²³Na in the p1/2–s1/2–d5/2 shell model with pairing and quadrupole forces, spin 3/2

²³Na is modelled as five protons and six neutrons outside an inert ¹²C core, in the finite basis of the orbits 0p1/2, 1s1/2 and 0d5/2 at ε = 0, 3.1 and 3.9 MeV. They interact only through isovector pairing of time-reversed states, with G = 1 MeV (so that a J = 0 pair in one orbit gains (j + ½)G), and the force −0.2 MeV·(r₁r₂/b²)² P₂(cos θ₁₂) between distinct nucleons, for oscillator orbitals of length b. Bound E, the lowest of the 917 levels with spin I = 3/2 and either parity.

After allowing for any numerical error, bounds are rounded outwards (lower ones down, upper ones up). Gaps come from the printed numbers, and each set of other percentages is rounded to sum to 100%.

Diagonal elements of the interaction V, in MeV:
p1/2–p1/2, J = 0, 1: −1.00, 0
p1/2–s1/2, J = 0, 1: 0, 0 (T = 0) and 0, 0 (T = 1)
p1/2–d5/2, J = 2, 3: 0, 0 (T = 0) and 0, 0 (T = 1)
s1/2–s1/2, J = 0, 1: −1.00, 0
s1/2–d5/2, J = 2, 3: 0.08, −0.40 (T = 0) and −0.08, 0.40 (T = 1)
d5/2–d5/2, J = 0…5: −3.56, −0.37, −0.06, 0.23, 0.28, −0.20
Between J = 0 pairs in p1/2, s1/2, d5/2, V ≈ [−1.00, −1.00, −1.73; −1.00, −1.00, −2.42; −1.73, −2.42, −3.56].

Average over all determinants of protons (p1/2)² (s1/2)² (d5/2)¹, neutrons (p1/2)² (s1/2)² (d5/2)². Pair counts times means of the unrounded V, isospin 0 then 1, are 3·0 + 3·(−1.000) for p1/2–p1/2, 3·0 + 3·(−1.000) for s1/2–s1/2, 3·(−0.200) + 9·0.200 for s1/2–d5/2 and (7/6)·(−0.080) + (11/6)·(−0.088) for d5/2–d5/2, with a mean of 0 for the other 28 pairs. With Σε = 24.1, this centroid, taken without regard to spin, is 19.05.

H is the sum over 55 pairs of V + (ε₁ + ε₂)/10, whose lowest eigenvalues, with their (J, T), are at least −5.231 (0⁺, 1), −0.059 (0⁺, 1), −0.032 (3⁺, 0) and −0.001 (1⁺, 0). So E ≥ 55·(−5.231) ≥ −287.71. By Sasaki's bound one pair state holds at most (11 − 1)/2 = 5 pairs, so filling the multiplets gives E ≥ 15·(−5.231) + 15·(−0.059) + 25·(−0.032) ≥ −80.15.

Minimizing ⟨H⟩ over two-body density matrices that obey necessary conditions gives a lower bound. Coupled to good angular momentum, the matrix has 30 entries, with ⟨I²⟩ = 15/4 (which fixes the spin only on average) and ⟨T²⟩ ≥ 3/4. D, Q and G require ⟨O†O⟩ ≥ 0 for O = aa, a†a† and a†a, and T1 and T2 require ⟨O†O + OO†⟩ ≥ 0 for a†a†a† and a†a†a, in blocks labelled by the rank, parity and isospin of O. Where a row's optimum clearly violates a block not yet imposed, one is named.
conditions | blocks, largest size | E ≥ | gap | violated eigenvalue | time
D | 16, 3 | −175.32 | 2611% | G(1⁺, 0): −6.3 | 20 ms
DQ | 32, 3 | −105.82 | 1642% | G(1⁺, 0): −3.5 | 20 ms
DG | 36, 3 | 2.78 | 127% | Q(1⁺, 0): −0.045 | 30 ms
DQG | 52, 3 | 2.86 | 126% | T2(3/2⁺, 1/2): −0.20 | 40 ms
+T1 | 75, 8 | 4.38 | 105% | T2(3/2⁺, 1/2): −0.10 | 70 ms
+T2 | 102, 24 | 6.23 | 79% | – | 0.2 s
From above, diagonalization in the better parity sector (2,923 states, 0.9 s) gives 11.88. So 6.23 ≤ E ≤ 11.88 MeV, with the lower bound from the +T2 row, whose own certificate isn't printed. Gaps to that upper bound are shares of 7.17 MeV, the trial state's gain below the centroid.

In the trial state, the DQG certificate's squares make up its gap of 9.02 MeV (G 92%, D 8%, Q under 1%). Of its 20 G blocks, these matter most. Listed, from unrounded values, are the lowest eigenvalue at the DQ optimum, the MeV lost if the block is dropped, its squares' value in the trial state, and the main transitions in its leading square.
block | eigenvalue | loss | value | transitions
(3⁺, 0) | −2.11 | 8.3 | 2.86 | 45% d5/2→s1/2, 31% s1/2→d5/2, 24% d5/2→d5/2
(1⁺, 0) | −3.50 | 4.1 | 0.86 | 67% p1/2→p1/2, 21% s1/2→s1/2, 12% d5/2→d5/2
(2⁺, 0) | −2.11 | 1.7 | 0.86 | 56% d5/2→s1/2, 44% s1/2→d5/2
(3⁻, 0) | −1.82 | 1.0 | 0.27 | 90% d5/2→p1/2, 10% p1/2→d5/2
(2⁻, 0) | −1.82 | 0.94 | 0.19 | 90% d5/2→p1/2, 10% p1/2→d5/2
(1⁺, 1) | −1.53 | 0.87 | 0.70 | 72% d5/2→d5/2, 28% s1/2→s1/2
(5⁺, 0) | −1.21 | 0.84 | 1.06 | 100% d5/2→d5/2
(3⁺, 1) | −0.38 | 0.74 | 1.29 | 43% d5/2→s1/2, 30% s1/2→d5/2, 27% d5/2→d5/2

The orbits' occupations (uncertified), and the number of pairs in the fullest J = 0 isotriplet:
optimum | p1/2 | s1/2 | d5/2 | pairs
DQ | 2.52 | 2.00 | 6.48 | 24.30
DQG | 3.76 | 2.09 | 5.15 | 3.69
+T1 | 3.78 | 2.22 | 5.00 | 3.65
+T2 | 3.77 | 2.48 | 4.75 | 3.49
diagonalization | 3.88 | 1.86 | 5.26 | 2.99

The lowest level of each of these spins, with the same H, has these two lower bounds and upper bound:
I | DQG | +T2 | E ≤
1/2 | 2.67 | 5.83 | 9.42
3/2 | 2.86 | 6.23 | 11.88
5/2 | 3.17 | 6.95 | 9.27
7/2 | 3.63 | 8.04 | 12.72
9/2 | 4.23 | 9.48 | 13.91
11/2 | 5.05 | 11.28 | 15.51
13/2 | 6.37 | 13.46 | 15.46
These figures can't order I = 1/2, 3/2 or 7/2 against I = 5/2. Above the I = 5/2 level, I = 9/2 lies at 0.21 to 6.96, I = 13/2 lies at 4.19 to 8.51 and I = 11/2 lies at 2.01 to 8.56 MeV. A mixture of the I = 1/2 and 5/2 trial states has the same ⟨I²⟩ as I = 3/2 and an energy of at most 9.37, so no further positivity condition could lift that spin's bound above that energy.